Counting the levels of a string-breaking potential for bottomonium

In the continuum in three dimensions, H = −0.2∇² + V(r), in GeV and GeV⁻¹, for two quarks of mass 5, with V(r) = −0.5/r + 4(1 − e^(−0.05r)). For E = 1.5, 1.2 and 0.9, limit the number N(ℓ) of levels below E with angular momentum ℓ, and the total Σ(2ℓ + 1)N(ℓ).

Limits and their constants are rounded outwards to the digits shown (lower ones down, upper ones up), before being turned into whole counts. The tables' limits and the percentages come from the printed numbers.

In t = ln r, N(ℓ) counts the levels of −d²/dt² − q below −λ², where λ = ℓ + ½ and q = r²(E − V)/0.2. At E = 1.5, q = 20r²e^(−0.05r) − 2.5r(5r − 1), which peaks at r ≈ 6.3 and vanishes at 9.81. As q ≤ 98.94 ≤ 10.5², only ℓ ≤ 9 can count (Hardy). Each nodal interval needs its own share of ∫q₊^p dt, where q₊ = max(q, 0) (Bargmann for p = 1, otherwise Glaser–Martin–Grosse–Thirring):
∫q₊ dt ≈ 121.744, times 1/2, gives N ≤ 60.88/λ
∫q₊² dt ≈ 8060.5, times 3/16, gives N ≤ 1512/λ³
∫q₊⁴ dt ≈ 5.4412×10⁷, times 945/8192, gives N ≤ 6277000/λ⁷
∫√q₊ dt ≈ 19.681, times 2/π, gives N ≤ 12.53, as V is monotonic (Calogero–Cohn)
Solvable wells in t, with y ∝ r^b, give both limits. Morse's c + A(2y − y²) has ⌈(√A − √(λ² − c))/|b| − ½⌉ levels. Pöschl and Teller's c + Ay/(1 + y)² has ⌈(√(A + b²/4) − 2√(λ² − c))/b − ½⌉ levels. A negative count means none. Interval arithmetic proves:
(a) Aimed at ℓ = 6, y = (r/6.3)^(3/2) allows q ≥ −12.08 + 110(2y − y²), so N ≥ ⌈6.492 − 2√(λ² + 12.08)/3⌉.
(b) Aimed at ℓ = 0, y = (r/6)^(3/2) allows q ≥ −2.55 + 85(2y − y²), so N ≥ ⌈5.646 − 2√(λ² + 2.55)/3⌉.
(c) Aimed at ℓ = 6, y = (r/5.7)⁴ allows q ≤ 28.56 + 324y/(1 + y)², so N ≤ ⌈4.028 − √(λ² − 28.56)/2⌉ for λ² > 28.56.
(d) Aimed at ℓ = 0, y = r/6.3 allows q ≤ 100(2y − y²), so N ≤ ⌈9.500 − λ⌉.
The table has the three integral limits that depend on λ, which are to be rounded down, and the lettered ones, which are to be rounded up. Then come the range that all the limits prove, Calogero and Cohn's included, and the true N from a validated node count.
ℓ | p=1 | p=2 | p=4 | (a) | (b) | (c) | (d) | proved | N
0 | 121.8 | 12100 | 804000000 | 4.15 | 4.53 | none | 9.00 | 5–9 | 6
1 | 40.6 | 448 | 368000 | 3.96 | 4.18 | none | 8.00 | 5–8 | 5
2 | 24.4 | 96.8 | 10300 | 3.63 | 3.66 | none | 7.00 | 4–7 | 5
3 | 17.4 | 35.3 | 976 | 3.20 | 3.08 | none | 6.00 | 4–6 | 4
4 | 13.6 | 16.6 | 168 | 2.70 | 2.46 | none | 5.00 | 3–5 | 3
5 | 11.1 | 9.09 | 41.3 | 2.15 | 1.82 | 3.38 | 4.00 | 3–4 | 3
6 | 9.37 | 5.51 | 12.9 | 1.57 | 1.18 | 2.18 | 3.00 | 2–3 | 2
7 | 8.12 | 3.59 | 4.71 | 0.98 | 0.53 | 1.40 | 2.00 | 1–2 | 2
8 | 7.17 | 2.47 | 1.96 | 0.36 | −0.12 | 0.73 | 1.00 | 1 | 1
9 | 6.41 | 1.77 | 0.90 | −0.26 | −0.78 | 0.11 | 0.00 | 0 | 0
The total, 207, is bracketed by 5 + 15 + 20 + 28 + 27 + 33 + 26 + 15 + 17 = 186 and 9 + 24 + 35 + 42 + 45 + 44 + 39 + 30 + 17 = 285. For ℓ ≤ 9, Bargmann alone allows 1188, and all the integrals 526. Numerically, as λ rises from ½, N drops at λ ≈ 0.98, 2.59, 4.25, 5.90, 7.53 and 9.15. These have Σλ ≈ 30.40 and Σλ³ ≈ 1493, which are 50% and 99% of their Lieb–Thirring limits, 60.88 and 1512.

At E = 1.2, q = 2.5r − 14r² + 20r²e^(−0.05r), which peaks at r ≈ 4.9 and vanishes at 7.61. As q ≤ 51.97 ≤ 7.5², only ℓ ≤ 6 can count. The integrals are about 64.850, 2238.2, 4155400 and 14.666, so N ≤ 32.43/λ, 419.7/λ³, 479400/λ⁷ and 9.34.
(a) Aimed at ℓ = 4, y = (r/4.9)^(3/2) allows q ≥ −8.07 + 60(2y − y²), so N ≥ ⌈4.663 − 2√(λ² + 8.07)/3⌉.
(b) Aimed at ℓ = 0, y = (r/4.6)^(3/2) allows q ≥ −1.25 + 45(2y − y²), so N ≥ ⌈3.972 − 2√(λ² + 1.25)/3⌉.
(c) Aimed at ℓ = 4, y = (r/4.4)⁴ allows q ≤ 14.94 + 172y/(1 + y)², so N ≤ ⌈2.817 − √(λ² − 14.94)/2⌉ for λ² > 14.94.
(d) Aimed at ℓ = 0, y = r/4.9 allows q ≤ 52(2y − y²), so N ≤ ⌈6.712 − λ⌉.
ℓ | p=1 | p=2 | p=4 | (a) | (b) | (c) | (d) | proved | N
0 | 64.9 | 3360 | 61400000 | 2.74 | 3.15 | none | 6.22 | 4–7 | 4
1 | 21.7 | 125 | 28100 | 2.52 | 2.72 | none | 5.22 | 3–6 | 4
2 | 12.98 | 26.9 | 786 | 2.14 | 2.14 | none | 4.22 | 3–5 | 3
3 | 9.27 | 9.79 | 74.6 | 1.65 | 1.52 | none | 3.22 | 2–4 | 2
4 | 7.21 | 4.61 | 12.9 | 1.11 | 0.88 | 1.67 | 2.22 | 2 | 2
5 | 5.90 | 2.53 | 3.15 | 0.53 | 0.23 | 0.87 | 1.22 | 1 | 1
6 | 4.99 | 1.53 | 0.98 | −0.07 | −0.43 | 0.21 | 0.22 | 0 | 0
The total, 74, is bracketed by 4 + 9 + 15 + 14 + 18 + 11 = 71 and 7 + 18 + 25 + 28 + 18 + 11 = 107.

At E = 0.9, q = 2.5r − 15.5r² + 20r²e^(−0.05r), which peaks at r ≈ 3.6 and vanishes at 5.67. As q ≤ 24.63 ≤ 5.5², only ℓ ≤ 4 can count. The integrals are about 31.747, 513.91, 213320 and 10.580, so N ≤ 15.88/λ, 96.36/λ³, 24610/λ⁷ and 6.74.
(a) Aimed at ℓ = 3, y = (r/3.6)^(3/2) allows q ≥ −1.72 + 26(2y − y²), so N ≥ ⌈2.899 − 2√(λ² + 1.72)/3⌉.
(b) Aimed at ℓ = 0, y = (r/3.4)^(3/2) allows q ≥ −0.15 + 21(2y − y²), so N ≥ ⌈2.555 − 2√(λ² + 0.15)/3⌉.
(c) Aimed at ℓ = 3, y = (r/3.3)⁴ allows q ≤ 7.89 + 76y/(1 + y)², so N ≤ ⌈1.737 − √(λ² − 7.89)/2⌉ for λ² > 7.89.
(d) Aimed at ℓ = 0, y = r/3.4 allows q ≤ 25(2y − y²), so N ≤ ⌈4.500 − λ⌉.
ℓ | p=1 | p=2 | p=4 | (a) | (b) | (c) | (d) | proved | N
0 | 31.8 | 771 | 3160000 | 1.96 | 2.13 | none | 4.00 | 3–4 | 3
1 | 10.6 | 28.6 | 1450 | 1.57 | 1.52 | none | 3.00 | 2–3 | 2
2 | 6.36 | 6.17 | 40.4 | 1.01 | 0.86 | none | 2.00 | 2 | 2
3 | 4.54 | 2.25 | 3.83 | 0.40 | 0.20 | 0.70 | 1.00 | 1 | 1
4 | 3.53 | 1.06 | 0.66 | −0.23 | −0.46 | −0.02 | 0.00 | 0 | 0
The total, 26, is bracketed by 3 + 6 + 10 + 7 = 26 and 4 + 9 + 10 + 7 = 30.